A donor in a parabolic dot

The confinement has ω_x = 0.25, ω_y = 1 and ω_z = 2. In effective atomic units and without spin, H = ½p² + 0.03125x² + ½y² + 2z² − 1/r. Enclose E, the lowest level with odd parity under x → −x, odd parity under y → −y and odd parity under z → −z, in the 3D continuum.

Bounds, including intermediate ones, are rounded outwards (lower ones down, upper ones up). Gaps and percentages come from the printed numbers.

Expanded, H = H₀ − 1/r with H₀ = ½p² + 0.03125x² + ½y² + 2z². Its normal modes have Ω = 0.25 along x, with one quantum of 0.25 for the odd parity; Ω = 1 along y, with one quantum of 1 for the odd parity; Ω = 2 along z, with one quantum of 2 for the odd parity. So its spectrum in the sector starts at E₀ = 4.875.

Dropping the harmonic terms leaves the Coulomb level n = 4, so E ≥ −1/32. Giving 0.05p² to the attraction puts its level n = 4 at −0.03125/0.1. Then H₀ − 0.05p² starts at 4.875·√0.9 ≥ 4.6248. Together, E ≥ 4.3123. From above, the trial function r³ e^(−λr) with nℓ, abs(m) = 4f, 2 has ⟨H⟩ = 0.5λ² − 0.25λ + (1215/64)/λ², and λ = 2.5 gives E ≤ 5.5375.

To prove E ≥ ε, show that H − ε has no negative eigenvalue. For a share t of the kinetic energy, write H − ε = [t(p² + λ²)/2 − 1/r] + W. The bracket is diagonal in the Sturmians, which are Coulomb functions with the common exponent λ and ⟨1/r⟩ = 1. Its entries are tλn − 1, with n = radial nodes + ℓ + 1, so only the first few are negative. If W ≥ 0, then W ≥ WP(PWP)⁻¹PW for any projector P (Aronszajn), and with P on a few Sturmians that leaves a finite matrix. For one function φ, with w = ⟨s, Wφ⟩ on each Sturmian s, the determinant changes sign, so that one negative eigenvalue is lifted, if ⟨φ, Wφ⟩ + Σw²/(tλn − 1) < 0. Sturmians left out of a table have w = 0.

Take t = 0.073, λ = 3 and ε = 4.365. Then H₀ − 0.0365p² starts at 4.875·√0.927 ≥ 4.6936. That is at least ε + tλ²/2 = 4.6935, so W ≥ 0. For the single Sturmian φ with nℓ, abs(m) = 4f, 2,
  Wφ = [11.124/r − 8.865 + 0.03125x² + ½y² + 2z²]φ.
The table has each operator's element between s and φ at λ = 1. By scaling, w is their sum with the weights −8.865/3 = −2.955, 0.03125/3³ ≈ 0.0011574, 0.5/3³ ≈ 0.018519 and 2/3³ ≈ 0.074074, plus 11.124 for s = φ.
s (nℓ, abs(m)) | overlap | x² | y² | z² | w | tλn − 1 | w²/(tλn − 1)
4f, 2 | 4 | 30 | 30 | 30 | 2.117 | −0.124 | −36.14
5f, 2 | −√2 | −45√2/2 | −45√2/2 | −45√2/2 | 1.196 | 0.095 | 15.06
6f, 2 | 0 | 15 | 15 | 15 | 1.406 | 0.314 | 6.296
6h, 4 | 0 | 6√15 | −6√15 | 0 | −0.4034 | 0.314 | 0.5183
6h, 2 | 0 | −6√5 | −6√5 | 12√5 | 1.724 | 0.314 | 9.466
7f, 2 | 0 | −√30/2 | −√30/2 | −√30/2 | −0.2567 | 0.533 | 0.1236
7h, 4 | 0 | −3√5 | 3√5 | 0 | 0.1165 | 0.533 | 0.02546
7h, 2 | 0 | √15 | √15 | −2√15 | −0.4976 | 0.533 | 0.4646
The last column and ⟨φ, Wφ⟩ = 2.117 add up to −2.1 < 0. That lifts the bracket's only negative entry, so E ≥ 4.365.

Now P takes all Sturmians with n ≤ N. The upper bound is Rayleigh–Ritz's in the same shells, with its own λ, and both are checked in interval arithmetic.
N | functions | λ | t | lower | upper | gap/binding | seconds, given λ
4 | 1 | 2.8 | 0.079 | 4.36 | 5.6 | 2.9 | 0.01
5 | 2 | 2.3 | 0.095 | 4.376 | 5.35 | 2.3 | 0.03
6 | 5 | 3 | 0.067 | 4.407 | 4.79 | 0.90 | 0.02
8 | 14 | 3 | 0.0643 | 4.423 | 4.57 | 0.35 | 0.03
10 | 30 | 4 | 0.0417 | 4.438 | 4.499 | 0.14 | 0.04
13 | 70 | 4 | 0.041 | 4.4460 | 4.463 | 0.040 | 0.04
17 | 168 | 4 | 0.0407 | 4.44876 | 4.4507 | 0.0046 | 0.2
23 | 440 | 4 | 0.0407 | 4.449129 | 4.449179 | 1.2e-4 | 3
The binding energy obeys 0.425821 ≤ E₀ − E ≤ 0.425871, and relative gaps use its lower end. The earlier lower bounds fall short of the best upper one by 1050% (free atom), 32% (shared kinetic energy) and 20% (one-function projection). For a host like ZnSe (mass 0.16, permittivity 9) the energy unit is 53.8 meV, so this level lies about 22.9 meV below E₀.

Keeping only the lowest angular momenta, at N = 17 and the same λ, with t searched afresh:
max ℓ | its weight in ψ at N = 23 (uncertified) | lower | upper
3 | 0.5785 | 4.372 | 5.25
5 | 0.2863 | 4.414 | 4.72
7 | 0.0968 | 4.435 | 4.548
9 | 0.0282 | 4.4439 | 4.486
11 | 0.0076 | 4.4473 | 4.463

The best Ritz function's moments (uncertified), with the first trial's in brackets, are ⟨1/r⟩ ≈ 0.450 (0.625), ⟨x²⟩ ≈ 4.34 (1.20), ⟨y²⟩ ≈ 1.44 (1.20) and ⟨z²⟩ ≈ 0.741 (1.20).

Other levels, bounded the same way:
sector | level | lower | upper | level − E ≥ | ≤
even in x, even in y, even in z | 1 | 0.37221 | 0.37226 | −4.07697 | −4.07686
even in x, even in y, odd in z | 1 | 2.79707 | 2.79708 | −1.65211 | −1.65204
odd in x, even in y, even in z | 1 | 1.32099 | 1.32101 | −3.12819 | −3.12811

Varying a factor on the confining frequencies:
factor | E₀ | binding at least | at most
0.3 | 1.4625 | 0.24413 | 0.24416
0.7 | 3.4125 | 0.36022 | 0.36032
1 | 4.875 | 0.42582 | 0.42588
1.4 | 6.825 | 0.49915 | 0.49941